A particle in a polyomino of 14 squares with two partitions

A · · · ·
B C D E F
G H I J K
L · M N ·

A to N are unit squares. Walls of zero thickness stand between D and E and between J and N. Bound the lowest eigenvalue λ of the continuum −∇² in the lettered region, with ψ = 0 on its walls. Where is the coarse lower bound's slack?

Bounds are rounded outwards (lower ones down, upper ones up). Gaps come from the printed bounds.

Enlarging the region lowers λ, so the enclosing 5×4 box gives λ ≥ π²(1/25 + 1/16) ≥ 1.011. Rounding it into a disc of the same area 14 also lowers it (Faber–Krahn), so λ ≥ 2.4048²π/14 ≥ 1.297. Along a wall-to-wall chord of length ℓ, the kinetic energy is at least π²/ℓ² per unit probability. Summed over the axis-parallel chords through a point, 1/ℓ² is 1/25 + 1/16 = 41/400 in G; 1/25 + 1/9 = 34/225 in I; 1/16 + 1/9 = 25/144 in B; 1/9 + 1/9 = 2/9 in D; 1/25 + 1/4 = 29/100 in H, J and K; 1/9 + 1/4 = 13/36 in C and M; and no less in A, E, F, L and N. So λ ≥ 41π²/400 ≥ 1.011.

The inscribed 3×2 rectangle BCDGHI gives λ ≤ 13π²/36 ≤ 3.565. A better trial state mixes the normalized ground states of four rectangles, each extended by zero: u₁ on BCDGHI (3×2, level 3.565), u₂ on GHIJK (5×1, level 10.27), u₃ on ABGL (1×4, level 10.49) and u₄ on DIM (1×3, level 10.97). Where they overlap, (∫uᵢuⱼ, ∫∇uᵢ·∇uⱼ) is (0.439, 1.26) for u₁u₂; (0.303, 0.521) for u₁u₃; (0.290, 0.637) for u₁u₄; (0.101, 0.103) for u₂u₃; (0.404, 0.603) for u₂u₄. These are rounded to the safe side, and ψ = 20u₁ + u₂ + 2u₃ + u₄ has ∫ψ² ≥ 460.612 and ∫|∇ψ|² ≤ 1608.378, so λ ≤ 3.492.

Hersch's method gives each shared edge its own number p, and adds p∫ψ² over that edge to the energy on one side and −p∫ψ² on the other, which changes nothing in total. Each square then separates into intervals with these Robin coefficients at their ends (∞ at walls), and λ is at least the lowest square's level. The table gives each interval's two coefficients and its ground state, with rounded constants and coordinates measured within the square, and adds up the exact levels, each rounded down.

square | x ends: ground state | y ends: ground state | level ≥
A | (∞, ∞): sin(πx) | (−2.6, ∞): sinh(2.57(1−y)) | 9.869 − 6.604 = 3.265
B | (∞, −0.4): sin(1.26x) | (0, 2.6): cos(1.15y) | 1.598 + 1.330 = 2.928
C | (0.4, 0.2): cos(0.750x − 0.49) | (−0.1, ∞): sin(1.50(1−y)) | 0.562 + 2.263 = 2.825
D | (−0.2, ∞): sin(1.43(1−x)) | (−0.7, ∞): sin(0.921(1−y)) | 2.050 + 0.847 = 2.897
E | (∞, 1): sin(2.03x) | (−1.3, ∞): sinh(0.978(1−y)) | 4.115 − 0.956 = 3.159
F | (−1, ∞): (1−x) | (0.2, ∞): sin(1.69(1−y)) | 2.851
G | (∞, −0.4): sin(1.26x) | (2.6, 0): cos(1.15(1−y)) | 1.598 + 1.330 = 2.928
H | (0.4, −0.1): cos(0.486x − 0.69) | (∞, 0.1): sin(1.63y) | 0.236 + 2.663 = 2.899
I | (0.1, 1.2): cos(0.985x − 0.10) | (1.8, 0.7): cos(1.38y − 0.92) | 0.969 + 1.914 = 2.883
J | (−1.2, 0.7): cosh(1.26(1−x) + 0.63) | (∞, 1.3): sin(2.12y) | −1.580 + 4.497 = 2.917
K | (−0.7, ∞): sin(0.921(1−x)) | (∞, −0.2): sin(1.43y) | 0.847 + 2.050 = 2.897
L | (∞, ∞): sin(πx) | (∞, −2.6): sinh(2.57y) | 9.869 − 6.604 = 3.265
M | (∞, 2.6): sin(2.40x) | (∞, −1.8): sinh(1.68y) | 5.744 − 2.819 = 2.925
N | (−2.6, ∞): sinh(2.57(1−x)) | (∞, ∞): sin(πy) | −6.604 + 9.869 = 3.265

Hence λ ≥ 2.825, set by C. Subdividing tightens this. Each row below uses the optimal p on its grid for the lower bound, and Rayleigh–Ritz with piecewise biquadratic functions for the upper one. Graded parts grow as 1:3:5:… from both ends.

parts per side | numbers p | functions | lower | upper | gap/upper | time
1 | 16 | 33 | 2.894 | 3.281 | 12% | 5 ms
2 equal | 88 | 177 | 3.024 | 3.234 | 6.5% | 10 ms
4 equal | 400 | 801 | 3.111 | 3.215 | 3.2% | 30 ms
8 equal | 1696 | 3393 | 3.156 | 3.206 | 1.6% | 0.1 s
8 graded | 1696 | 3393 | 3.178 | 3.200 | 0.69% | 0.1 s
16 graded | 6976 | 13953 | 3.1919 | 3.1986 | 0.21% | 0.7 s

The certificate's 2.825 closes 80% of the gap between Faber–Krahn's 1.297 and the upper bound 3.1986.

With undivided squares, the best p makes all 14 levels equal, and their Lagrange multipliers act as probabilities. On the best trial state the 14 inequalities have a total slack of 3.1986 − 2.894 ≈ 0.30. The shares, uncertified, are:

square | multiplier | trial probability | slack
H | 22.8% | 26.9% | 6.3%
C | 20.8% | 25.0% | 1.8%
I | 22.9% | 16.4% | 48.9%
D | 8.9% | 9.6% | 4.4%
G | 7.0% | 9.4% | 9.9%
B | 7.2% | 9.3% | 10.3%
J | 4.4% | 1.5% | 7.1%
M | 2.4% | 0.8% | 5.4%
E | 1.5% | 0.3% | 2.2%
A, L (each) | 0.3% | 0.2% | 1.3%
K | 0.5% | 0.2% | 0.1%
F | 0.7% | 0.2% | 0.1%
N | 0.3% | <0.1% | 0.9%